Low levels of the Haken exciton potential, bounded by tangent power laws

In the continuum in three dimensions, H = −½∇² + V(r) in atomic units, with V(r) = −(1 + 2(e^(−2r) + e^(−4r)))/r. A level (n,ℓ) has n radial nodes and angular momentum ℓ. Bound (0,0), (0,1), (1,0), (0,2), (1,1), (0,3), (1,2), (1,3) and (3,0), with errors relative to each level's binding energy.

Bounds are rounded outwards (lower ones down, upper ones up). Errors and gaps come from the printed numbers.

Here V′ = 1/r² + (2/r² + 4/r)e^(−2r) + (2/r² + 8/r)e^(−4r) is positive, and V″ = −2/r³ − 4(1 + 2r + 2r²)e^(−2r)/r³ − 4(1 + 4r + 8r²)e^(−4r)/r³. If V is a convex function of h(r), each tangent c + a h lies below V and bounds every level from below, by min–max. Concavity gives upper bounds. Any contact radius t is valid. The tables round the best t, and give the tangent's a and c, the level in the potential a h, and the bound that results. Errors are measured from the middle of the node count's intervals, in the last table.

For h = −1/r, rV″ + 2V′ = −8e^(−2r) − 32e^(−4r) is negative, so V is concave in h. Then a = 1 + (2 + 4t)e^(−2t) + (2 + 8t)e^(−4t) and c = 4e^(−2t) + 8e^(−4t). The Coulomb levels give E ≤ c − 0.5a²/N², with N = n + ℓ + 1. This is best where t³V′ = t + (2t + 4t²)e^(−2t) + (2t + 8t²)e^(−4t) equals N².
level | N | t | a | c | level of a h | upper | error
(0,0) | 1 | 0.23 | 4.37366 | 5.713 | −9.564 | −3.85 | 19%
(0,1) | 2 | 4 | 1.006 | 0.0013 | −0.1265 | −0.125 | 8.3%
(1,0) | 2 | 4 | 1.006 | 0.0013 | −0.1265 | −0.125 | 53%
(0,2) | 3 | 9 | 1.00000 | 0.0000001 | −0.0555556 | −0.055555 | 0.11%
(1,1) | 3 | 9 | 1.000 | 6×10⁻⁸ | −0.05556 | −0.0555 | 6.3%
(0,3) | 4 | 16 | 1.0000000 | 5×10⁻¹⁴ | −0.031250000 | −0.03124999 | 0.0011%
(1,2) | 4 | 16 | 1.00000 | 5×10⁻¹⁴ | −0.0312500 | −0.031249 | 0.11%
(1,3) | 5 | 25 | 1.0000000 | 8×10⁻²² | −0.020000000 | −0.01999999 | 0.0014%
(3,0) | 4 | 16 | 1.000 | 5×10⁻¹⁴ | −0.03125 | −0.0312 | 29%

From below, V ≥ −5/r gives E ≥ −12.5/N²: −12.50 for (0,0), −3.13 for (0,1), −3.13 for (1,0), −1.39 for (0,2), −1.39 for (1,1), −0.782 for (0,3), −0.782 for (1,2), −0.500 for (1,3) and −0.782 for (3,0).

A validated node count gives the true levels. They are shown with the gap between the best bounds above, the uncertified mean radius, and the local power 1 + rV″/V′ there:
level | E between | envelope gap | ⟨r⟩ | power
(0,0) | −4.758 and −4.757 | 182% | 0.361 | −1.39
(0,1) | −0.1364 and −0.1363 | 2200% | 4.42 | −1.02
(1,0) | −0.2673 and −0.2672 | 1120% | 2.86 | −1.21
(0,2) | −0.0556146 and −0.0556145 | 2400% | 10.5 | −1.00
(1,1) | −0.05921 and −0.05920 | 2250% | 11.6 | −1.00
(0,3) | −0.03125033 and −0.03125032 | 2400% | 18.0 | −1.00
(1,2) | −0.0312840 and −0.0312839 | 2400% | 21.0 | −1.00
(1,3) | −0.02000028 and −0.02000026 | 2400% | 31.5 | −1.00
(3,0) | −0.04374 and −0.04373 | 1720% | 17.2 | −1.00

Of the eight steps between these levels in order of energy, the envelopes prove (0,0) < (1,0). Concavity in −1/r itself (Baumgartner–Grosse–Martin) puts (1,0) below (0,1), (1,1) below (0,2) and (1,2) below (0,3), in fact by 0.13, 0.0036 and 0.000034.